From D towards DQG, one inequality at a time: HOS⁻, (10e, 7o)

The model geometry is Cs, with these bond lengths in Å: S–O 1.80; O–H 0.96. Angle: H–O–S 100°. H is the Coulomb Hamiltonian of 10 electrons in the 7 natural orbitals of a ¹A′ CASSCF/cc-pVDZ solution, with 8 inner orbitals (7 a′, 1 a″) kept full. This finite model is defined by its integrals in double precision, and its lower bounds say nothing about the continuum.

Orbitals (Cs labels; main atomic weights):
1 (a″): S 3pπ
2 (a″): O 2pπ
3 (a′): on O; O 2s 79%, O 2p 13%
4 (a′): σ(O–H); O 2p 65%, H 1s 30%
5 (a′): σ(S–O); O 2p 64%, S 3p 32%
6 (a′): σ*(S–O); S 3p 55%, O 2p 26%, non-valence 11%
7 (a′): σ*(O–H); H 1s 58%, O 2p 24%, non-valence 10%

The determinant Φ with occupations |2222200⟩ lies at −472.9327 hartree. E is H's lowest singlet eigenvalue, in millihartree (mEh) from there, and −E will be called the correlation energy. Starting from the D lower bound, how much does each short violated inequality of type Q or G buy?

Energy bounds are rounded outwards (lower ones down, upper ones up). The gaps and percentages that follow come from the printed numbers.

⟨H⟩ is linear in the one- and two-electron density matrices (the moments), so its minimum under conditions that every state obeys is a lower bound, here certified in interval arithmetic. The minimizing moments are called the optimum. With annihilators a, occupations n = a†a and their total N, ⟨B†B⟩ ≥ 0 for any linear combination B of monomials aa (D), a†a† (Q) or a†a (G). The moments are spin-invariant, and obey the sum rules ⟨X(N − 10)⟩ = ⟨XS_z⟩ = 0 for X = 1 or a†a.

Full CI (106 ¹A′ functions) gives a state Ψ with the leading weights |2222200⟩ 0.967, |2222020⟩ 0.016, |2220202⟩ 0.0089, |2221111⟩ 0.0066, |2220022⟩ 0.00032, |2202220⟩ 0.00030 and occupations 2.000, 1.999, 1.999, 1.975, 1.961, 0.041, 0.026. Ψ proves E ≤ −63.19 and is numerically exact, so a lower bound's gap to that is its own slack. D gives E ≥ −6931.7, a gap of 10870% of the correlation energy, and DQG gives E ≥ −65.42 (3.5%, in 0.2 s). Each step below finds a few monomials that expose a violation in the last optimum, imposes the condition on all their combinations (a small block of its matrix), and minimizes again. Progress is given as a share of the way from D to DQG. Moments are uncertified, and those of the D optimum include the occupations 2.452, 0.182, 2.816, 2.015, 1.700, 0.321, 0.514.

Step 1. The optimum violates G on orbitals 1 [S 3pπ] and 3 [on O]. For B = a†₃↑a₁↓, B†B = n₁↓(1−n₃↑) = n₁↓ − n₁↓n₃↑ has the mean 0.001 in Ψ, but −1.614 in that optimum. Then E ≥ −6919.1, up by 12.6, and 0.2% of the way.

Step 2. The optimum violates G on orbitals 3 [on O] and 5 [σ(S–O)]. For B = a†₅↑a₃↑, B†B = n₃↑(1−n₅↑) = n₃↑ − n₃↑n₅↑ has the mean 0.020 in Ψ, but −2.536 in that optimum. Then E ≥ −6814.4, up by 104.7, and 1.7% of the way.

Step 3. The optimum violates G on orbitals 3 [on O], 4 [σ(O–H)] and 5 [σ(S–O)]. Take B₁ = a†₅↑a₄↓ and B₂ = a†₃↑a₃↓.
rounded mean of | Ψ | after step 2
B₁†B₁ = n₄↓(1−n₅↑) = n₄↓ − n₄↓n₅↑ | 0.017 | −0.344
B₂†B₂ = (1−n₃↑)n₃↓ = n₃↓ − n₃↑n₃↓ | 0.000 | −0.397
B₁†B₂ = a†₄↓a₅↑a†₃↑a₃↓ = a†₃↑a†₄↓a₅↑a₃↓ | 0.000 | 1.709
The last column's −0.397 for B₂ is already impossible, and the cross term makes it worse. For B = B₁ − B₂, ⟨B†B⟩ = −0.344 − 0.397 − 2×1.709 = −4.159, against 0.017 in Ψ. Then E ≥ −6726.8, up by 87.6, and 3.0% of the way.

Step 4. The optimum violates G on orbitals 1 [S 3pπ] and 4 [σ(O–H)]. For B = a†₁↑a₄↓, B†B = (1−n₁↑)n₄↓ = n₄↓ − n₁↑n₄↓ has the rounded mean 0.000 in Ψ, but −3.827 in that optimum. Then E ≥ −6502.2, up by 224.6, and 6.3% of the way.

Step 5. The optimum violates G on orbitals 3 [on O] and 4 [σ(O–H)]. For B = a†₃↑a₄↑, B†B = (1−n₃↑)n₄↑ = n₄↑ − n₃↑n₄↑ has the mean 0.001 in Ψ, but −2.299 in that optimum. Then E ≥ −6114.5, up by 387.7, and 12% of the way.

Step 6. The optimum violates G on orbitals 3 [on O], 5 [σ(S–O)] and 6 [σ*(S–O)]. Take B₁ = a†₆↑a₃↓ and B₂ = a†₅↑a₃↓.
rounded mean of | Ψ | after step 5
B₁†B₁ = n₃↓(1−n₆↑) = n₃↓ − n₃↓n₆↑ | 0.979 | −0.159
B₂†B₂ = n₃↓(1−n₅↑) = n₃↓ − n₃↓n₅↑ | 0.020 | −0.538
B₁†B₂ = −n₃↓a†₅↑a₆↑ | 0.000 | 1.488
The last column's −0.538 for B₂ is already impossible, and the cross term makes it worse. For B = B₁ − B₂, ⟨B†B⟩ = −0.159 − 0.538 − 2×1.488 = −3.673, against 0.999 in Ψ. Then E ≥ −5935.4, up by 179.1, and 15% of the way.

Step 7. The optimum violates Q on orbital 4 [σ(O–H)]. For B = a†₄↑a†₄↓, B†B = (1−n₄↑)(1−n₄↓) = 1 − n₄↑ − n₄↓ + n₄↑n₄↓ has the mean 0.009 in Ψ, but −1.141 in that optimum. Then E ≥ −5791.1, up by 144.3, and 17% of the way.

Step 8. The optimum violates G on orbitals 3 [on O] and 4 [σ(O–H)]. Take B₁ = a†₄↑a₄↓ and B₂ = a†₄↑a₃↓.
rounded mean of | Ψ | after step 7
B₁†B₁ = (1−n₄↑)n₄↓ = n₄↓ − n₄↑n₄↓ | 0.003 | −0.170
B₂†B₂ = n₃↓(1−n₄↑) = n₃↓ − n₃↓n₄↑ | 0.013 | −0.334
B₁†B₂ = (1 − n₄↑)a†₄↓a₃↓ | 0.000 | 1.173
The last column's −0.334 for B₂ is already impossible, and the cross term makes it worse. For B = B₁ − B₂, ⟨B†B⟩ = −0.170 − 0.334 − 2×1.173 = −2.850, against 0.016 in Ψ. Then E ≥ −5448.5, up by 342.6, and 22% of the way.

Step 9. The optimum violates Q on orbital 1 [S 3pπ]. For B = a†₁↑a†₁↓, B†B = (1−n₁↑)(1−n₁↓) = 1 − n₁↑ − n₁↓ + n₁↑n₁↓ has the rounded mean 0.000 in Ψ, but −1.696 in that optimum. Then E ≥ −5244.2, up by 204.3, and 25% of the way.

Step 10. The optimum violates G on orbitals 2 [O 2pπ] and 3 [on O]. For B = a†₃↑a₂↑, B†B = n₂↑(1−n₃↑) = n₂↑ − n₂↑n₃↑ has the mean 0.001 in Ψ, but −1.015 in that optimum. Then E ≥ −5155.3, up by 88.9, and 26% of the way.

Some later steps, taken in the same way:
step | type | the block's lowest eigenvalue | E ≥ | of the way | gap over −E
15 | G | −0.87 | −4565.6 | 34% | 7125%
20 | G | −0.83 | −4090.2 | 41% | 6373%
30 | G | −0.69 | −3524.7 | 50% | 5478%
40 | G | −0.71 | −2952.3 | 58% | 4572%

At step 10, withdrawing the block of step 1, 2, 3, 4, 5, 6, 7, 8, 9 or 10 would cost 587.9, 3.6, 410.1, 102.3, 10.7, 563.5, 144.7, 448.0, 252.3 or 88.9 mEh. After step 40, the whole matrices still have an eigenvalue of −0.93 in Q and −4.4 in G.